Two qubits with XX coupling, and one mode with longitudinal coupling

With Pauli matrices X, Y, Z and an untruncated oscillator a, in units of a's quantum,
H = 0.5(Z₁ + Z₂) + X₁X₂ + a†a + 0.6Z₁(a + a†).
Bound the ground energy E from below, by sums of squares and by constraints on the ground state's moments.

Bounds are rounded outwards (lower ones down, upper ones up). Gaps and percentages come from the printed numbers, unless stated otherwise.

H is real and commutes with Z₁Z₂. A Ritz state with up to 8 quanta gives E ≤ −1.66205066, which is S ≈ 0.248 below the uncoupled level at −1.414. Dropping the square A†A with A = 0.6Z₁ + a leaves −0.36 + 0.5(Z₁ + Z₂) + X₁X₂, so E ≥ −1.7743, a gap of 0.45 S.

Any other squares A†A may be dropped too, if what remains acts on the qubits alone. Letting A combine a, a† and qubit operators of the same symmetry gives −1.6668, closing 96% of that gap. Further terms in A, the best pair first, with the runners-up in brackets:
Z₁a and Z₁a†: −1.66262, 99% closed (in their place, the pair with Z₂a would reach about −1.66262 and that with X₁X₂a −1.66456).
iX₁Y₂a and iX₁Y₂a†: −1.662086, 99.97% closed (in their place, the pair with Y₁Y₂a would reach about −1.662086 and that with X₁X₂a −1.662086).

Pruned and rounded, such a certificate is H = R + Σ Qᵢⱼvᵢ†vⱼ, with Q positive semidefinite and given by its lower triangle:
v = (Z₁, X₁X₂, iY₁X₂, Y₁Y₂, a, a†),
Q = [0.558; −0.141, 0.136; 0.5, −0.25, 0.684; 0.141, −0.066, 0.25, 0.136; 0.519, 0.048, 0.125, −0.048, 0.976; 0.081, −0.048, 0.125, 0.048, 0, 0.024].
Expanding reproduces H's terms with oscillators, here up to adjoints:
Z₁a: 0.519 + 0.081 = 0.6
a†a: 0.976 + 0.024 = 1
X₁X₂a: 0.048 − 0.048 = 0
iY₁X₂a: −0.125 + 0.125 = 0
Y₁Y₂a: −0.048 + 0.048 = 0
What remains is R = −1.538 − 0.132Z₁Z₂, whose lowest eigenvalue gives E ≥ −1.67. This short version closes 93% of the first gap.

Allowing every A that is linear in the oscillator is the same as minimizing ⟨H⟩ over moments of degree 2 with all ⟨A†A⟩ ≥ 0, and gives −1.662086. An eigenstate also has ⟨[H, O]⟩ = 0, which that optimum violates. Of the most violated cases, these four gain most, with shares from unrounded bounds:
[H, Z₁a²] = −1.2a − 2Z₁a² − 2iY₁X₂a² has the mean −0.0033. Imposed alone, it closes 3.8% of what is left.
[H, Z₂a²] = −1.2Z₁Z₂a − 2Z₂a² − 2iX₁Y₂a² has the mean −0.0033. Imposed alone, it closes 3.8% of what is left.
[H, X₁X₂a] = 0.6iY₁X₂ − X₁X₂a + i(X₁Y₂a + Y₁X₂a) + 1.2i(Y₁X₂a² + Y₁X₂a†a) has the mean 0.0017. Imposed alone, it closes 2.1% of what is left.
[H, Y₁Y₂a] = −0.6iX₁Y₂ − i(X₁Y₂a + Y₁X₂a) − Y₁Y₂a − 1.2i(X₁Y₂a² + X₁Y₂a†a) has the mean −0.0017. Imposed alone, it closes 2.1% of what is left.
A ground state has ⟨O†[H, O]⟩ ≥ 0 as well, since O cannot lower its energy. One case limits the fourth moment:
O = a²: ⟨1.2Z₁a†²a + 2a†²a²⟩ ≤ 0.

In the table O runs over the products whose commutator fits the degree, and ⟨Oᵢ†[H, Oⱼ]⟩ is a positive matrix.
constraints | moments | lower bound | gap/S | time
degree 2: squares | 27 | −1.662086 | 1.4e-4 | 9 ms
and [H, O] | 27 | −1.662067 | 6.6e-5 | 10 ms
and O†[H, O] | 27 | −1.662067 | 6.6e-5 | 30 ms
degree 4: squares alone | 65 | −1.662086 | 1.4e-4 | 30 ms
and O†[H, O] for O = a² | 65 | −1.6620528 | 8.6e-6 | 20 ms
and [H, O] | 65 | −1.6620518 | 4.6e-6 | 20 ms
and O†[H, O] | 65 | −1.66205067* | 4.0e-8 | 60 ms
*Proved, but the solver was too inaccurate to tell whether these constraints give more.
Squares of degree 4 alone gain nothing, as their quartic terms cannot cancel. The solver's residuals are bounded with the ground state's ‖aᵏψ‖ ≤ 0.6ᵏ, which follows from taking those powers for O. Maximizing ⟨H⟩ under the last row's constraints gives E ≤ −1.6620506 with no trial state.

With ⟨H⟩ held below the Ritz bound, the sixth row encloses these moments of the equal mixture of ground states:
moment | first row's optimum (uncertified) | proved
⟨Z₁⟩ | −0.811 | [−0.8113, −0.8112]
⟨Z₂⟩ | −0.811 | [−0.8113, −0.8112]
⟨X₁X₂⟩ | −0.561 | [−0.5609, −0.5608]
⟨Z₁a⟩ | −0.446 | [−0.4461, −0.4460]
⟨a²⟩ | 0.268 | [0.2676, 0.2677]
⟨a†a⟩ | 0.245 | [0.2453, 0.2454]